A positive trion: bounding the mean distance between particles 1 and 2 from both sides by a moment bootstrap

Particles 1, 2 and 3 move with masses 2.5, 2.5 and 1 and charges 1, 1 and −1, and their centre of mass is at rest. The distances of 1 and 2 from 3 are a and b, and from each other u. Throughout, ∇² stands for Σ∇ᵢ²/mᵢ and ∇f·∇g for Σ∇ᵢf·∇ᵢg/mᵢ, summed over the moving particles. E is the ground-state energy. In units with ħ = 1, in which the Coulomb energy of unit charges at unit distance is 1,
  H = −∇²/2 + V, with V = −1/a − 1/b + 1/u.
Take it as known from a trial state that E ≤ −0.3796. The trial state's other means are not bounds, however. The task is to bound the mean distance between particles 1 and 2 in the exact state, without a basis set.

The configurations are |a − b| ≤ u ≤ a + b. The cosines of the triangle's angles at 1, 2 and 3 are c₁ = (a² + u² − b²)/(2au), c₂ = (b² + u² − a²)/(2bu) and c = (a² + b² − u²)/(2ab). The lowest state is unique and has no nodes, so it is a function of a, b and u that is symmetric in a and b. With Δ = ∇²,
  |∇a|² = 7/5, |∇b|² = 7/5, |∇u|² = 4/5, ∇a·∇b = c, ∇a·∇u = 2c₁/5, ∇b·∇u = 2c₂/5, Δa = 14/(5a), Δb = 14/(5b), Δu = 8/(5u).
The quantity to bound is the mean of O = u. In the trial state, which comes from a large variational calculation, this mean is about 5.2 (computed).

Let ψ be the lowest state, ⟨X⟩ the mean of X with weight |ψ|², and g = ∇ ln ψ. For any function f, ⟨f(H − E)⟩ = 0, which after integrating by parts reads
  ⟨f|g|²/2 + f(V − E) − Δf/4⟩ = 0.
For any vector field Y, integrating by parts gives
  ⟨Y·g + div Y/2⟩ = 0,
where div(h∇v) = ∇h·∇v + hΔv. Here Y and ∇f must stay bounded near the charges, have no jumps, and grow at most like a power, so that no boundary term is left. The bootstrap keeps a few of these identities, forgets that they come from a wave function, and allows any probability distribution of the configuration and of g that satisfies them. The bound is the most extreme mean of any allowed distribution. An identity that this distribution already satisfies can't improve it alone. One that it violates may not either, if other distributions tie with it. To prove a bound, add the identities with multipliers, so that f and Y become sums, and κ multiplies the virial theorem, ⟨|g|²/2 − V′/2⟩ = 0, where V′ is the derivative of V with respect to a dilation, which multiplies each term by its degree in length. Completing the square in g gives
  ⟨f(V − E) − κV′/2 − Δf/4 + div Y/2 − |Y|²/(2(f + κ))⟩ ≤ 0, provided that f ≥ 0 and f + κ ≥ 0.
As f ≥ 0, this stays true with E raised to −0.3796. Call the function in these brackets U. Then if O + U ≥ C everywhere, ⟨O⟩ ≥ C, and if O − U ≤ C everywhere, ⟨O⟩ ≤ C. “Proved” means that this was verified rigorously for all configurations by Bernstein subdivision. Proved bounds are rounded outwards. Limits are for ε → 0⁺, and a vanishing probability can still add to a mean that is large there. The distributions are rounded, so they meet even the kept identities only to within about 3% of their terms.

Each round scans a list of 25 simple identities for single additions, taking each f with its matching Y. It also looks for groups, by adding all the identities up to some degree and, if they gain, dropping the least useful in turn. It sets aside additions that gain too little, are numerically doubtful, or would bring more than 8 new identities or 18 in all. Of the rest it keeps the one with the largest estimate of ln(old gap/new gap)/(n + 1), even if another has a better bound. Here n is the number of identities added, and the gap is to the trial state's mean of O. Any other additions shown are picked afterwards, and only if their bounds are worse and don't nearly tie. The tests on the distributions also come afterwards, and play no part in the choice.

First the lower bound. Start with (1) and (2):
  (1) f = 1: ⟨|g|²⟩/2 − ⟨1/a⟩ − ⟨1/b⟩ + ⟨1/u⟩ − E = 0.
  (2) Y = ∇a + ∇b: ⟨∇a·g⟩ + ⟨∇b·g⟩ + 7⟨1/a⟩/5 + 7⟨1/b⟩/5 = 0.
With f = 1.4 and Y = ∇a + ∇b, ⟨O⟩ ≥ 1.1 is proved.
The allowed distribution with the smallest ⟨O⟩ is about this one (computed), which no wave function has:
  probability 1 at a = 1/ε + 0.75, b = 1/ε + 0.45, u = 1.2 (both far away, in the same direction from 3), with g = −0.714∇a − 0.714∇b
  probability 2.4ε at a = 5 + ε, b = ε, u = 5 (particle 2 at 3, in line on the same side of 3), with g = −0.714∇a − 0.714∇b

Round 1. Some of the candidate identities, tested on this distribution with E = −0.3796:
  (3) Y = u∇u: ⟨u∇u·g⟩ + 6/5 = 0.
    Here the left side is 0 + 1.20 ≈ 1.20.
  (4) f = a + b: ⟨(a + b)|g|²⟩/2 − 7⟨1/a⟩/10 − 7⟨1/b⟩/10 − 2 − ⟨a/b⟩ + ⟨a/u⟩ − ⟨b/a⟩ + ⟨b/u⟩ − E⟨a + b⟩ = 0.
    Here the left side tends to +∞.
  (5) Y = a∇b + b∇a: ⟨b∇a·g⟩ + ⟨a∇b·g⟩ + 7⟨a/b⟩/5 + 7⟨b/a⟩/5 + ⟨c⟩ = 0.
    Here the left side tends to −∞.
  (6) The virial theorem, from ⟨[H, G]⟩ = 0 for the generator G of dilations: ⟨|g|²⟩/2 − ⟨1/a⟩/2 − ⟨1/b⟩/2 + ⟨1/u⟩/2 = 0.
    Here the left side is 1.22 + 0 − 1.20 + 0.42 ≈ 0.44.
  (7) Y = a∇a + b∇b: ⟨a∇a·g⟩ + ⟨b∇b·g⟩ + 21/5 = 0.
    Here the left side tends to −∞.
  (8) Y = ∇u: ⟨∇u·g⟩ + 4⟨1/u⟩/5 = 0.
    Here the left side is 0 + 0.667 ≈ 0.667.
  (9) f = u: ⟨u|g|²⟩/2 − 2⟨1/u⟩/5 + 1 − ⟨u/a⟩ − ⟨u/b⟩ − E⟨u⟩ = 0.
    Here the left side is 1.5 − 0.3 + 1.0 + 0 − 12.0 + 0.5 ≈ −9.3.
  (10) Y = u∇a + u∇b: ⟨u∇a·g⟩ + ⟨u∇b·g⟩ + ⟨c₁ + c₂⟩/5 + 7⟨u/a⟩/5 + 7⟨u/b⟩/5 = 0.
    Here the left side is −2.1 − 2.1 + 0 + 0 + 16.8 ≈ 12.6.
Adding identities to those kept so far would give (computed):
  (3), (4), (5) and (6): ⟨O⟩ ≥ 2.8
  (4), (5) and (7): ⟨O⟩ ≥ 1.4
  (8): ⟨O⟩ ≥ 1.5
  (6): ⟨O⟩ ≥ 1.7
  (9) and (10): no gain (meaning under about 1% of what is left to gain)
Keep (3), (4), (5) and (6). Leaving one of them out would give, for example (computed):
  (3), (4) and (5) alone: ⟨O⟩ ≥ 2.1
  (4), (5) and (6) alone: ⟨O⟩ ≥ 1.8
With f = 1.1a + 1.1b, Y = (4.1 + 0.8b)∇a + (4.1 + 0.8a)∇b + 1.3u∇u and κ = 9, ⟨O⟩ ≥ 2.7 is proved.
One more round was tried, but did not end in a better proved bound.

Now the upper bound. Start with (1) and (2).
No bound is found with these alone, so the search first adds (11), (12) and (13):
  (11) f = a² + b²: ⟨(a² + b²)|g|²⟩/2 − 21/5 − ⟨a²/b⟩ + ⟨a²/u⟩ − ⟨a⟩ − ⟨b²/a⟩ + ⟨b²/u⟩ − ⟨b⟩ − E⟨a² + b²⟩ = 0.
  (12) Y = a²∇b + b²∇a: ⟨b²∇a·g⟩ + ⟨a²∇b·g⟩ + 7⟨a²/b⟩/5 + 7⟨b²/a⟩/5 + ⟨ac⟩ + ⟨bc⟩ = 0.
  (13) Y = a²∇a + b²∇b: ⟨a²∇a·g⟩ + ⟨b²∇b·g⟩ + 14⟨a⟩/5 + 14⟨b⟩/5 = 0.
With f = 20 + 1.442a² + 1.442b² and Y = (16 + 0.044a² + 1.03b²)∇a + (16 + 1.03a² + 0.044b²)∇b, ⟨O⟩ ≤ 11.9 is proved.

Round 1. Adding identities to those kept so far would give (computed):
  (6): ⟨O⟩ ≤ 11.5
  (8): no gain
  (7): ⟨O⟩ ≤ 9.7
Keep (7). With f = 0.2 + 2.1a² + 2.1b² and Y = (0.2 + 3a − 0.03a² + 1.5b²)∇a + (0.2 + 3b + 1.5a² − 0.03b²)∇b, ⟨O⟩ ≤ 9.8 is proved.
The allowed distribution with the largest ⟨O⟩ is about this one (computed), which no wave function has:
  probability 0.83 at a = 8.68, b = 2.01, u = 9.34 (103° apart as seen from 3), with g = −0.18∇a − 0.714∇b
  probability 0.17 at a = 12.3, b = 0.8, u = 11.5 (in line on the same side of 3), with g = −0.1∇a − 0.719∇b
  probability 0.13ε² at a = ε + ε², b = ε², u = ε (both at 3, in line on the same side of 3), with g = −∇a − ∇b

Round 2. Some of the candidate identities, tested on this distribution with E = −0.3796:
  (8) as above.
    Here the left side is −0.117 + 0.083 ≈ −0.034.
  (9) as above.
    Here the left side is 3.58 − 0.04 + 1.00 − 1.05 − 6.30 + 3.68 ≈ 0.87.
  (3) as above.
    Here the left side is −1.00 + 1.20 ≈ 0.20.
  (10) as above.
    Here the left side is −2.39 − 9.60 + 0.23 + 1.47 + 8.82 ≈ −1.47.
  (5) as above.
    Here the left side is −0.27 − 9.22 + 8.68 + 0.28 − 0.02 ≈ −0.55.
  (6) as above.
    Here the left side is 0.366 − 0.055 − 0.378 + 0.052 ≈ −0.015.
Adding identities to those kept so far would give (computed):
  (10): ⟨O⟩ ≤ 9.3
  (8): no gain
  (3), (5), (8) and (9): ⟨O⟩ ≤ 8.4
  (5): no gain
  (6): no gain
Keep (3), (5), (8) and (9). Leaving one of them out would give, for example (computed):
  (3), (8) and (9) alone: ⟨O⟩ ≤ 9.2
  (5), (8) and (9) alone: ⟨O⟩ ≤ 9.0
With f = 12.8 + 2.8u + 2.38a² + 2.38b² and Y = (9.2 + 2a + 2b + 0.07a² + 1.7b²)∇a + (9.2 + 2a + 2b + 1.7a² + 0.07b²)∇b + (2.5u − 13)∇u, ⟨O⟩ ≤ 8.5 is proved.
The allowed distribution with the largest ⟨O⟩ is about this one (computed), which no wave function has:
  probability 0.583 at a = 8.49, b = 1.82, u = 7.75 (60° apart as seen from 3), with g = −0.19∇a − 0.713∇b − 0.03∇u
  probability 0.35 at a = 8, b = 1.4, u = 9.4 (in line on opposite sides of 3), with g = −0.18∇a − 0.698∇b − 0.054∇u
  probability 0.045 at a = 14.54, b = 2.14, u = 12.4 (in line on the same side of 3), with g = −0.12∇a − 0.716∇b − 0.032∇u
  probability 0.022 at a = 1, b = 0.3, u = 0.7 (in line on the same side of 3), with g = −0.693∇a − 0.778∇b + 0.648∇u
  probability 0.13ε at a = 8.7 + ε, b = ε, u = 8.7 (particle 2 at 3, in line on the same side of 3), with g = −0.15∇a − 0.715∇b − 0.04∇u

Round 3. Some of the candidate identities, tested on this distribution with E = −0.3796:
  (14) Y = ab∇u: ⟨ab∇u·g⟩ + 4⟨ab/u⟩/5 + ⟨ac₂⟩/5 + ⟨bc₁⟩/5 = 0.
    Here the left side is −1.34 + 1.36 + 0.12 + 0.33 ≈ 0.47.
  (15) Y = au∇u + bu∇u: ⟨(au + bu)∇u·g⟩ + 6⟨a⟩/5 + 6⟨b⟩/5 + ⟨u(c₁ + c₂)⟩/5 = 0.
    Here the left side is −10.7 + 10.1 + 2.0 + 1.9 ≈ 3.3.
  (6) as above.
    Here the left side is 0.405 − 0.069 − 0.397 + 0.074 ≈ 0.013.
  (10) as above.
    Here the left side is −1.98 − 8.26 + 0.22 + 1.40 + 8.79 ≈ 0.17.
  (16) Y = a²∇u + b²∇u: ⟨(a² + b²)∇u·g⟩ + 4⟨a²/u⟩/5 + 4⟨b²/u⟩/5 + 2⟨ac₁⟩/5 + 2⟨bc₂⟩/5 = 0.
    Here the left side is −7.48 + 6.88 + 0.27 + 3.33 + 0.02 ≈ 3.02.
Adding identities to those kept so far would give (computed):
  (14): ⟨O⟩ ≤ 8.0
  (15): ⟨O⟩ ≤ 7.4
  (6): no gain
  (10): no gain
  (16): ⟨O⟩ ≤ 7.9
Keep (15). With f = 8.4 + 3.4u + 2.371a² + 2.371b² and Y = (6.7 + 1.7a + 2.3b + 0.154a² + 1.7b²)∇a + (6.7 + 2.3a + 1.7b + 1.7a² + 0.154b²)∇b + (−8 − u + 0.35au + 0.35bu)∇u, ⟨O⟩ ≤ 7.5 is proved.
The allowed distribution with the largest ⟨O⟩ is about this one (computed), which no wave function has:
  probability 0.614 at a = 8.6, b = 1.89, u = 8.05 (67° apart as seen from 3), with g = −0.2∇a − 0.71∇b − 0.062∇u
  probability 0.2 at a = 1.8, b = 1.8, u = 3.6 (in line on opposite sides of 3), with g = −0.553∇a − 0.553∇b + 0.196∇u
  probability 0.13 at a = 11.15, b = 1.55, u = 12.7 (in line on opposite sides of 3), with g = −0.15∇a − 0.701∇b − 0.1∇u
  probability 0.056 at a = 2.78, b = 0.73, u = 2.05 (in line on the same side of 3), with g = −0.435∇a − 0.788∇b + 0.22∇u
  probability 3.1ε⁴ at a = 1/ε² + 1/ε, b = 1/ε, u = 1/ε² (both far away, in line on the same side of 3), with g = −0.065∇a − 0.717∇b − 0.15∇u
  probability 0.11ε at a = 10.5 + ε, b = ε, u = 10.5 (particle 2 at 3, in line on the same side of 3), with g = −0.14∇a − 0.714∇b − 0.066∇u

Round 4. Some of the candidate identities, tested on this distribution with E = −0.3796:
  (14) as above.
    Here the left side is −1.85 + 1.32 + 0.14 + 0.35 ≈ −0.04.
  (17) f = u²: ⟨u²|g|²⟩/2 − 6/5 − ⟨u²/a⟩ − ⟨u²/b⟩ + ⟨u⟩ − E⟨u²⟩ = 0.
    Here the left side is 25.2 − 1.2 − 8.0 − 48.5 + 7.4 + 25.3 ≈ 0.2.
  (18) Y = u²∇a + u²∇b: ⟨u²∇a·g⟩ + ⟨u²∇b·g⟩ + 7⟨u²/a⟩/5 + 7⟨u²/b⟩/5 + 2⟨u(c₁ + c₂)⟩/5 = 0.
    Here the left side is −17.1 − 64.6 + 11.2 + 67.9 + 3.5 ≈ 0.9.
  (19) Y = u²∇u: ⟨u²∇u·g⟩ + 8⟨u⟩/5 = 0.
    Here the left side is −12.1 + 11.9 ≈ −0.2.
  (20) Y = au∇b + bu∇a: ⟨bu∇a·g⟩ + ⟨au∇b·g⟩ + 7⟨au/b⟩/5 + 7⟨bu/a⟩/5 + ⟨ac₂⟩/5 + ⟨bc₁⟩/5 + ⟨uc⟩ = 0.
    Here the left side is −4.6 − 65.3 + 66.7 + 2.9 + 0.1 + 0.3 − 0.3 ≈ −0.2.
  (21) Y = au∇a + bu∇b: ⟨au∇a·g⟩ + ⟨bu∇b·g⟩ + 21⟨u⟩/5 + ⟨ac₁⟩/5 + ⟨bc₂⟩/5 = 0.
    Here the left side is −19.7 − 12.5 + 31.2 + 1.4 + 0.06 ≈ 0.5.
  (22) f = ab: ⟨ab|g|²⟩/2 − 7⟨a/b⟩/10 − 7⟨b/a⟩/10 − ⟨a⟩ + ⟨ab/u⟩ − ⟨b⟩ − ⟨c⟩/2 − E⟨ab⟩ = 0.
    Here the left side is 5.19 − 3.71 − 0.26 − 7.25 + 1.65 − 1.76 + 0.02 + 4.93 ≈ −1.19.
  (23) Y = a∇u + b∇u: ⟨(a + b)∇u·g⟩ + ⟨c₁ + c₂⟩/5 + 4⟨a/u⟩/5 + 4⟨b/u⟩/5 = 0.
    Here the left side is −1.32 + 0.23 + 0.76 + 0.22 ≈ −0.11.
  (10) as above.
    Here the left side is −2.39 − 7.01 + 0.23 + 1.63 + 7.55 ≈ 0.01.
  (24) Y = ab∇a + ab∇b: ⟨ab∇a·g⟩ + ⟨ab∇b·g⟩ + ⟨a(21 + 5c)⟩/10 + ⟨b(21 + 5c)⟩/10 = 0.
    Here the left side is −5.0 − 12.9 + 15.4 + 3.7 ≈ 1.2.
Adding identities to those kept so far would give (computed):
  (14): no gain
  (23): ⟨O⟩ ≤ 7.39
  (10): no gain
  (17), (18), (19), (20), (21), (22) and (24): ⟨O⟩ ≤ 6.27
Keep (17), (18), (19), (20), (21), (22) and (24). Leaving one of them out would give, for example (computed):
  (17), (18), (19), (20), (21) and (22) alone: ⟨O⟩ ≤ 6.40
  (17), (18), (19), (20), (21) and (24) alone: ⟨O⟩ ≤ 6.98
With f = 10.3 + 2.7u + 1.566a² − 2ab + 1.566b² + 1.4u² and Y = (7.56 + 0.5a + 0.9b + 0.485a² − 0.5ab − au + 0.42b² + bu + 0.7u²)∇a + (7.56 + 0.9a + 0.5b + 0.42a² − 0.5ab + au + 0.485b² − bu + 0.7u²)∇b + (−8.5 + 1.2u − 0.49au − 0.49bu + 0.9u²)∇u, ⟨O⟩ ≤ 6.32 is proved.

Together, 2.7 ≤ ⟨O⟩ ≤ 6.32.